Whole electrons as constraints: SH⁻ as its bond stretches, (6e, 6o)

The bond length is set to r = 1.36, 2.7, 3.4 and 4.4 Å. At each point H is the Coulomb Hamiltonian of 6 electrons in the 6 active orbitals of a ¹A₁ CASSCF/cc-pVDZ solution, with 6 inner orbitals (4 a₁, 1 b₁, 1 b₂) kept full. This finite model is defined by its integrals in double precision, and its lower bounds say nothing about the continuum.

The active orbitals are rotated to diagonalize their Löwdin population on one side of the bond, A (S), assigned to A if that exceeds ½, and made natural within each side. At 4.4 Å, A has orbitals 1, 2, 3, 4 and 5 of these (C2v labels), where outer means beyond the valence shells:
1 (b₁): S 3pπ
2 (b₂): S 3pπ
3 (a₁): S 3pσ
4 (a₁): outer S dδ
5 (a₂): outer S dδ
6 (a₁): H 1sσ

E(r) is H's lowest singlet eigenvalue, in millihartree (mEh) from −398.150 hartree, and the stretching energy is E(4.4 Å) − E(1.36 Å). Do the density-matrix lower bounds share out fractions of an electron, and what does it buy to forbid that?

Energy bounds are rounded outwards (lower ones down, upper ones up). The gaps and percentages that follow come from the printed numbers.

⟨H⟩ is linear in the one- and two-electron density matrices (the moments), so its minimum under conditions that every state obeys is a lower bound, here certified in interval arithmetic. The minimizing moments are called the optimum. With annihilators a, occupations n = a†a and their total N, ⟨B†B⟩ ≥ 0 for any linear combination B of monomials aa (D), a†a† (Q) or a†a (G). For aaa (T1) or a†aa (T2), the three-electron terms cancel in ⟨B†B + BB†⟩ ≥ 0. The moments are spin-invariant, and obey the sum rules ⟨X(N − 6)⟩ = ⟨XS_z⟩ = 0 for X = 1 or a†a.

A count K, meaning a sum of occupations with integer coefficients, has integer eigenvalues, so ⟨(K − j)(K − j − 1)⟩ ≥ 0 for every whole j. This cut is linear in the moments. It says that if ⟨K⟩ has the fractional part f, then K's variance is at least f(1 − f), where G only asks for 0.

Full CI gives a numerically exact trial state Ψ, and a stretching energy of 123.784 mEh. Each lower bound below is followed by its gap to the trial energy, as a share of that. N_A counts the active electrons on A, and is listed by its mean and variance (rounded and uncertified).
r | E ≤ | N_A in Ψ | E ≥ by DQG | its N_A | E ≥ by DQG+T1+T2 | its N_A
1.36 Å | 0.053 | 5.011, 0.394 | −4.42 (3.6%) | 5.014, 0.391 | 0.006 (0.038%) | 5.011, 0.394
2.7 Å | 104.114 | 4.901, 0.118 | 102.425 (1.4%) | 4.902, 0.117 | 104.084 (0.024%) | 4.901, 0.118
3.4 Å | 119.755 | 4.969, 0.034 | 117.941 (1.5%) | 4.968, 0.034 | 119.738 (0.014%) | 4.969, 0.034
4.4 Å | 123.837 | 4.998, 0.003 | 122.056 (1.4%) | 4.997, 0.003 | 123.823 (0.011%) | 4.998, 0.003
At 4.4 Å neither optimum clearly breaks the cut for N_A, but other counts can still be too sharp.

At 4.4 Å, Ψ has the leading weights |221001⟩ 0.986, |111111⟩ 0.0049, |220002⟩ 0.0025, |201201⟩ 0.0016 (digits are occupations), and the mean occupations 1.99, 1.99, 1.00, 0.01, 0.01, 1.00. The DQG optimum has 1.97, 1.97, 1.03, 0.01, 0.01, 1.00. A search over coefficients 0 and ±1 now adds, at first one at a time, cuts that are violated by over 0.001 (n with no arrow counts both spins). Each line describes the optimum under the cuts above it, only the first few are shown, and a sum marked ≈ was taken before rounding. From DQG, each line's cut is the best of up to six tried.

From DQG, where E ≥ 122.056:
K = n₃↑ + n₆↑ − n₃↓ has the mean 0.5015 and the variance 0.2407, below 0.5015×0.4985 = 0.2500 (in Ψ, 0.5012 and 0.2500). Imposing ⟨K(K − 1)⟩ ≥ 0 gives E ≥ 122.541, with 27% of the gap closed.

At 2.7 Å, the orbitals are 1 [S 3pπ, b₁], 2 [S 3pπ, b₂], 3 [S 3pσ, a₁], 4 [outer S dδ, a₁], 5 [outer S dδ, a₂] and 6 [H 1sσ, a₁], with the first 5 on A. Ψ has the leading weights |221001⟩ 0.862, |220002⟩ 0.111, |222000⟩ 0.014, |111111⟩ 0.0043, and the mean occupations 1.99, 1.99, 0.90, 0.01, 0.01, 1.10. The DQG optimum has 1.98, 1.98, 0.92, 0.01, 0.01, 1.10.

From DQG, where E ≥ 102.425:
K = n₃↑ + n₆↑ − n₃↓ has the mean 0.5491 and the variance 0.2408, below 0.5491×0.4509 = 0.2476 (in Ψ, 0.5495 and 0.2476). Imposing ⟨K(K − 1)⟩ ≥ 0 gives E ≥ 102.889, with 27% of the gap closed.

The lower bounds after up to 9 such cuts each, with the share of each gap that the cut for N_A alone closes, and that all of them close (– if the search found none violated by over 0.001 at the start, or there was no gap):
r | DQG and cuts | N_A alone | all cuts | DQG+T1+T2 and cuts | N_A alone | all cuts
1.36 Å | −4.08 (3.3%) | – | 7.6% | 0.006 (0.038%) | – | –
2.7 Å | 102.889 (0.99%) | – | 27% | 104.084 (0.024%) | – | –
3.4 Å | 118.482 (1.0%) | – | 30% | 119.738 (0.014%) | – | –
4.4 Å | 122.541 (1.0%) | – | 27% | 123.823 (0.011%) | – | –

At 4.4 Å, DQG with cuts (0.8 s, the whole search included) is still looser than DQG+T1+T2 without (0.6 s). In this orbital space the stretching energy is at least 122.056 − 0.053 = 122.003 mEh by DQG, and at least 123.823 − 0.053 = 123.77 by DQG+T1+T2.